Two unequal rooms joined by two doors

The hard box 0 < x < 19, 0 < y < 11 has a thin hard wall at x = 13, open for 1 < y < 4 and 6 < y < 8. Bound the lowest levels of the continuum −∇².

Bounds, including those on the lowest level's shift, are rounded outwards (lower ones down, upper ones up). Gaps, percentages and the shift come from the printed numbers.

Without the wall, the first levels are 482π²/43681 = 0.1089 and 845π²/43681 = 0.1909. With the doors shut, the first is 290π²/20449 = 0.139967. At energy E, the mode sin qy with q = mπ/11 has κ = √(q² − E), and with unit value at the wall and zero at both ends, its slope drops there by D = κ(coth 13κ + coth 6κ).

Weinstein's method lowers the levels by relaxing ψ = 0 on the wall to the single condition ∫gψ dy = 0. Take g = 1 on (0, 0.75), 6 on (0.75, 1), 12 on (4, 4.25), 5 on (4.25, 5.75), 12 on (5.75, 6), 12 on (8, 8.25) and 2 on (8.25, 11), so that G = ∫g sin qy dy = [1 + 5 cos(3q/4) − 6 cos(q) + 12 cos(4q) − 7 cos(17q/4) + 7 cos(23q/4) − 12 cos(6q) + 12 cos(8q) − 10 cos(33q/4) − 2 cos(11q)]/q. At E = 0.137:

m | κ | D | G | G²/D ≤
1 | 0.235442i | −2.868 | 17.817 | −110.6
2 | 0.43505 | 0.8748 | −2.083 | 5.0
3 | 0.7727 | 1.546 | −3.233 | 6.8
4 | 1.081 | 2.162 | −6.841 | 21.7
5 | 1.379 | 2.758 | 7.789 | 22.0
6 | 1.673 | 3.346 | 8.199 | 20.1
7 | 1.9646 | 3.929 | −1.424 | 0.6
8 | 2.2546 | 4.509 | −0.692 | 0.2
9 | 2.5436 | 5.087 | 4.522 | 4.1
10 | 2.832 | 5.664 | −3.771 | 2.6

The later terms add at most 24.5, for a total of at most −3. A negative total means that the constraint removes the one level below E, so λ₁ ≥ 0.137. From above, let ψ solve −∇²ψ = Eψ in each room. Across the doors it is piecewise linear, with 0 at the ends and 4 at 1.5, 6 at 2.5, 5 at 3.5, 5 at 6.5, 5 at 7 and 5 at 7.5. Its transform is F = [−8 sin(q) + 6 sin(3q/2) + 3 sin(5q/2) + 9 sin(7q/2) − 10 sin(4q) − 10 sin(6q) + 10 sin(13q/2) + 10 sin(15q/2) − 10 sin(8q)]/q². At E = 0.138:

m | κ | D | F | F²D ≤
1 | 0.237556i | −4.413 | 15.079 | −1003
2 | 0.4339 | 0.8726 | 6.194 | 34
3 | 0.7721 | 1.544 | 6.671 | 69
4 | 1.0803 | 2.161 | 8.454 | 155
5 | 1.379 | 2.758 | −6.855 | 130
6 | 1.673 | 3.346 | −8.161 | 223
7 | 1.9644 | 3.929 | 1.406 | 8
8 | 2.2544 | 4.509 | −1.781 | 15
9 | 2.5434 | 5.087 | −2.044 | 22
10 | 2.8317 | 5.663 | 2.309 | 31

The later terms add at most 162, for a total of at most −154. This has the sign of ∫|∇ψ|² − Eψ², so λ₁ ≤ 0.138. With several functions of each kind the sums become matrices, whose negative eigenvalues count the levels. The first row below starts afresh, with a constant g on each piece of wall and a single hat function in each door, and later rows subdivide these, most finely near the wall's tips.

functions g, ψ | λ₁ | λ₂ | λ₃ | λ₄ | λ₁'s gap/shift | time
3, 2 | 0.1363 to 0.1382 | 0.288 to 0.304 | 0.3345 to 0.3408 | 0.3755 to 0.3817 | 72% | 90 ms
13, 10 | 0.13718 to 0.13749 | 0.2954 to 0.2982 | 0.3366 to 0.3377 | 0.3800 to 0.3806 | 12% | 0.2 s
24, 20 | 0.137291 to 0.137368 | 0.2963 to 0.2971 | 0.3369 to 0.3373 | 0.3802 to 0.3804 | 2.9% | 0.2 s
49, 42 | 0.1373246 to 0.1373316 | 0.2966 to 0.2968 | 0.3370 to 0.3372 | 0.3803 to 0.3804 | 0.27% | 0.5 s

The shift of λ₁ from the shut room is 0.002635 to 0.002643, and the table divides by the first. That is 8.5% of what removing the wall would give, with 45% of it open.